The order of the low levels of two electrons on three charges 3/4 (isosceles triangle with apex angle 90°, R = 2 bohr)

Two electrons move in the continuum around fixed point charges: X(1) and X(3) are each a distance R from X(2), at an angle of 90°, where R = 2. In atomic units Ĥ = h₁ + h₂ + 1/r₁₂, with h = −∇²/2 − (3/4)/r_X(1) − (3/4)/r_X(2) − (3/4)/r_X(3). Energies omit the Coulomb energy among the centres, 2·(9/16)/2 + (9/16)/2.828 ≈ 0.761. The point group is C2v, with X(1) at (0, 1.41, −0.47), X(2) at (0, 0, 0.94) and X(3) at (0, −1.41, −0.47). Levels are numbered 1¹A₁, 2¹A₁, … in each sector. How much of their order can be proved?

Bounds are rounded outwards (lower ones down, upper ones up). Gaps come from the printed numbers.

The states of h below −0.118 are counted by the eigenvalues above 1 of its Birman–Schwinger kernel. Expanding that in 1518 Sturmians, with a bound on the rest, shows that eigenvalue number 31 is at most 0.957, so there are only 30: 13×a₁ + 7×b₂ + 7×b₁ + 3×a₂. Gaussian orbitals |i⟩ approximate those, and 5×a₁ + 2×b₂ + a₂ + 2×b₁ more allow for correlation. Bounds on their residuals prove h ≥ Σ eᵢ|i⟩⟨i| − 0.118(1 − P), where P projects on all 40. These are the main ones used below, with their radius about the centre of charge, their mean inverse distance from each kind of centre (which shows where they sit) and their e:

orbital | √⟨r²⟩ | ⟨1/r_X(1)⟩ | ⟨1/r_X(2)⟩ | e
1a₁ | 1.73 | 0.62 | 0.79 | −1.0763
1b₂ | 2.47 | 0.64 | 0.45 | −0.6901
2a₁ | 2.71 | 0.44 | 0.59 | −0.5809
1b₁ | 3.20 | 0.36 | 0.39 | −0.4868
3a₁ | 4.5 | 0.28 | 0.33 | −0.3988

Without repulsion a configuration has its bare energy, the sum of its e. A state with an electron outside P is only known to lie above −1.0763 − 0.118 = −1.1943, a ceiling on every bound from these orbitals. Bazley's projection restores part of the repulsion: by Cauchy–Schwarz, 1/r₁₂ is at least the operator that is (Q r₁₂ Q)⁻¹ on a set Q of configurations and 0 elsewhere, so that replacement lowers every level. Here Q holds all 1600 products, and the true Ĥ in the same space gives upper bounds (13 s). Each gap is relative to the level's distance below the one-electron ion at −1.075.

level | leading configuration (uncertified) | its bare energy | lower | upper | gap
1¹A₁ | (1a₁)² 91% | −1.0763 − 1.0763 = −2.1526 | −1.662 | −1.645 | 3.0%
1³B₂ | 1a₁ 1b₂ 96% | −1.0763 − 0.6901 = −1.7664 | −1.436 | −1.430 | 1.7%
1³A₁ | 1a₁ 2a₁ 91% | −1.0763 − 0.5809 = −1.6572 | −1.335 | −1.330 | 2.0%
1¹B₂ | 1a₁ 1b₂ 75% | −1.0763 − 0.6901 = −1.7664 | −1.320 | −1.305 | 6.5%
1³B₁ | 1a₁ 1b₁ 86% | −1.0763 − 0.4868 = −1.5631 | −1.274 | −1.270 | 2.1%
2¹A₁ | 1a₁ 2a₁ 64% | −1.0763 − 0.5809 = −1.6572 | −1.269 | −1.260 | 4.9%
2³A₁ | 1a₁ 3a₁ 84% | −1.0763 − 0.3988 = −1.4751 | −1.250 | −1.247 | 1.7%
1¹B₁ | 1a₁ 1b₁ 68% | −1.0763 − 0.4868 = −1.5631 | −1.246 | −1.240 | 3.6%
3¹A₁ | 1a₁ 3a₁ 64% | −1.0763 − 0.3988 = −1.4751 | −1.230 | −1.225 | 3.3%

The same calculation puts every other level at −1.195 or above, so exactly 5·1 + 4·3 = 17 states lie lower, counting each level's spin and spatial degeneracy. The proved order is 1¹A₁ < 1³B₂ < 1³A₁ < 1¹B₂ < 1³B₁ < 2¹A₁ < 2³A₁ < 1¹B₁ < 3¹A₁. Repulsion puts 1³A₁ below 1¹B₂, although 1a₁ 2a₁ starts 0.1092 above 1a₁ 1b₂.

Separate Temple–Lehmann bounds with correlated Gaussians narrow 1¹A₁ to [−1.64787905, −1.64787591], 1³B₂ to [−1.43065177, −1.43064416], 1³A₁ to [−1.3312376, −1.3311602], 2¹A₁ to [−1.26190, −1.26166] and 3¹A₁ to [−1.22618, −1.22587].

Where one configuration makes up at least half of both a triplet and a singlet of the same symmetry, the best of these enclosures test Hund's rule. The means are those of the pure configuration in each spin:

configuration | levels | ⟨r₁₂⟩ | ⟨1/r₁₂⟩ | singlet − triplet | lower level
1a₁ 1b₂ | 1³B₂, 1¹B₂ | 3.21, 2.34 | 0.358, 0.569 | [0.11064416, 0.12565177] | triplet
1a₁ 2a₁ | 1³A₁, 2¹A₁ | 3.27, 2.62 | 0.356, 0.518 | [0.0692602, 0.0695776] | triplet
1a₁ 1b₁ | 1³B₁, 1¹B₁ | 3.58, 3.15 | 0.327, 0.412 | [0.024, 0.034] | triplet
1a₁ 3a₁ | 2³A₁, 3¹A₁ | 4.51, 4.40 | 0.258, 0.316 | [0.02082, 0.02413] | triplet